20 spin-polarized electrons on Haldane's sphere at 2l = 42 with V₁ and V₃ repulsion

N = 20 spin-polarized electrons share the 43 orbitals of one Landau level on a sphere, a finite shell with l = 21. That is one flux quantum above the value 2l = 2 N + 1 of the anti-Pfaffian ν = 1/2 state. With n_m the number of pairs of angular momentum 2l − m (m odd), and Haldane's pseudopotentials V_m as coefficients,
H = n₁ + 0.25 n₃.
Bound the ground-state energy E.

Bounds are rounded outwards (lower ones down, upper ones up), and the certificate's constant down. Gaps come from the printed numbers.

The 21 numbers n_m ≥ 0 sum to 190. Spread evenly over the pair states they give 21.62, the mean energy of all 9.6×10¹¹ states. The occupations 1000001111111000000000111111110000000011110 of the L_z orbitals give E ≤ 15.28. An unrestricted determinant (0.7 s) gives E ≤ 14.64. Gaps to the best upper bound are given as shares of the 6.98 gained below that mean.

Minimizing ⟨H⟩ over mean n_m, under conditions that every state obeys, bounds E from below. The rank-k density multipole has the square G_k = 20 + 2 Σ R_k(m) n_m ≥ 0, where the 6j symbol in R_k(m) = 43(−1)^m{21 21 42−m; 21 21 k} makes it a polynomial in x = (42 − m)(43 − m)/924 − 1: R₁ = x, R₂ = (924 x² + x − 308)/615.
The G_k with k ≤ 3 leave the bound at the trivial 0.
With G₁, …, G₄ alone, the minimum 4.72 has n₃ ≈ 18.90, n₅ ≈ 57.80, n₁₇ ≈ 41.29, n₁₉ ≈ 51.97 and n₄₁ ≈ 20.04, where R₄ ≈ −0.423, −0.331, 0.084, −0.114, 0.978 and G₁ = G₂ = G₃ = G₄ = 0. Dually, with rounded multipliers, every V_m ≥ 0.0947 + 0.3271 R₁ + 0.4303 R₂ + 0.3834 R₃ + 0.1866 R₄, and Σ R_k n_m ≥ −10, so E ≥ 190·0.0947 − 10·1.3274 ≥ 4.71.
With G₁, …, G₅ alone, the minimum 8.54 has n₃ ≈ 34.20, n₅ ≈ 29.03, n₁₃ ≈ 32.91, n₁₅ ≈ 46.40, n₂₉ ≈ 43.80 and n₃₁ ≈ 3.67, where R₅ ≈ −0.366, 0.023, −0.100, −0.287, 0.400, 0.265 and G₁ = G₂ = G₃ = G₄ = G₅ = 0. Dually, again with rounded multipliers, every V_m ≥ 0.1410 + 0.4004 R₁ + 0.5198 R₂ + 0.4761 R₃ + 0.3063 R₄ + 0.1238 R₅, so E ≥ 190·0.1410 − 10·1.8264 ≥ 8.52.
With G₁, …, G₆ alone, the minimum 9.03 has n₁ ≈ 7.15, n₃ ≈ 7.51, n₅ ≈ 56.00, n₁₅ ≈ 70.66, n₁₇ ≈ 3.68, n₂₉ ≈ 42.49 and n₄₁ ≈ 2.50, where R₆ ≈ −0.375, −0.128, 0.301, −0.129, 0.112, −0.397, 0.955 and G₁ = G₂ = G₃ = G₄ = G₅ = G₆ = 0.
With G₁, …, G₁₀ alone, the minimum 9.22 has n₁ ≈ 5.64, n₃ ≈ 14.34, n₅ ≈ 47.42, n₁₃ ≈ 40.91, n₁₅ ≈ 7.80, n₁₇ ≈ 10.28, n₁₉ ≈ 24.66, n₂₉ ≈ 12.52 and n₃₁ ≈ 26.42, where R₁₀ ≈ −0.320, 0.190, −0.283, −0.232, 0.044, 0.256, 0.125, 0.309, 0.079 and G₁ = G₂ = G₃ = G₄ = G₅ = G₆ = G₉ = G₁₀ = 0.
Each row gives the bound, and the multipole that its minimum violates most, both from unrounded n_m.
conditions | E ≥ | gap | worst multipole | time
G_k, k ≤ 3 | 0.00 | 210% | G₄ = −103 | 1 ms
G_k, k ≤ 4 | 4.72 | 142% | G₅ = −87 | 2 ms
G_k, k ≤ 5 | 8.54 | 87% | G₆ = −41 | 2 ms
G_k, k ≤ 6 | 9.03 | 80% | G₉ = −64 | 3 ms
G_k, k ≤ 8 | 9.03 | 80% | G₉ = −64 | 4 ms
G_k, k ≤ 10 | 9.22 | 78% | G₁₈ = −44 | 5 ms
G_k, k ≤ 12 | 9.29 | 77% | G₁₈ = −40 | 7 ms
G_k, k ≤ 16 | 9.29 | 77% | G₁₈ = −38 | 40 ms
G_k, k ≤ 20 | 9.42 | 75% | G₃₃ = −13 | 80 ms
G_k, k ≤ 28 | 9.44 | 74% | G₃₂ = −6.4 | 0.1 s
G_k, k ≤ 42 | 9.44 | 74% | all ≥ 0 | 0.3 s

A rounded certificate for the full linear program subtracts
0.2147 G₁ + 0.2764 G₂ + 0.2522 G₃ + 0.1698 G₄ + 0.0789 G₅ + 0.0193 G₆ + 0.0005 G₉ + 0.0045 G₁₆ + 0.0105 G₁₇ + 0.0125 G₁₈ + 0.0098 G₁₉ + 0.0064 G₂₀ + 0.0027 G₂₁ + 0.0006 G₃₂
from H, leaving the constant −21.17600 and pair energies ≥ 0.16097. So E ≥ 190·0.16097 − 21.17600 ≥ 9.40. The best trial state's excess of 5.24 over that sits, by unrounded values, in G₄ (23%), G₃ (23%), G₅ (14%), G₂ (14%), n₉ (5%) and G₆ (4%), with the other 17% in smaller terms. The unrounded certificate, which isn't printed, proves the stronger 9.44.

For cubic O, O†O + OO† has no three-body part, so it constrains the n_m too. Its positivity for O = a†a†a† (T1: 59 blocks up to 7×7, 0.2 s) gives 11.15 (gap 50%). Adding O = a†a†a (T2: 63 blocks up to 21×21, 0.6 s) gives 11.93 (gap 39%). In all, 11.93 ≤ E ≤ 14.64, with the lower bound from the run with T2, whose own certificate isn't printed.

The mean n_m for m ≤ 19 at each optimum, and the structure factor from all the unrounded n_m (uncertified):
m | x | spread evenly | linear program | + T1, T2 | best trial
1 | 0.86 | 17.46 | 3.08 | 5.09 | 9.30
3 | 0.69 | 16.62 | 25.47 | 27.40 | 21.33
5 | 0.52 | 15.78 | 33.85 | 17.83 | 18.26
7 | 0.36 | 14.94 | 0 | 10.35 | 12.28
9 | 0.21 | 14.10 | 0 | 11.55 | 12.10
11 | 0.07 | 13.26 | 19.05 | 14.76 | 14.43
13 | −0.06 | 12.41 | 18.52 | 15.58 | 15.07
15 | −0.18 | 11.57 | 26.84 | 13.57 | 13.21
17 | −0.30 | 10.73 | 8.68 | 10.91 | 10.52
19 | −0.40 | 9.89 | 0 | 8.84 | 8.76
G_k/20 for k = 1, …, 12, linear program: 0, 0, 0, 0, 0, 0, 2.67, 3.16, 0, 0.12, 0.82, 1.04.
+ T1, T2: 0.00, 0.03, 0.08, 0.15, 0.27, 0.50, 1.57, 1.76, 1.22, 0.95, 0.75, 0.60.
Best trial: 0.05, 0.13, 0.24, 0.35, 0.47, 0.59, 1.17, 1.38, 0.82, 0.72, 0.71, 0.65.

Adding ⟨H⟩ ≤ 14.64 and extremizing each quantity proves that every ground state has 4.87 ≤ ⟨n₁⟩ ≤ 12.83, 7.25 ≤ ⟨n₃⟩ ≤ 30.15, 3.12 ≤ ⟨G₈⟩ ≤ 61.29 and G₁ ≤ 13.7. As L(L + 1) = 462 G₁, its angular momentum is L ≤ 79, out of a possible 230.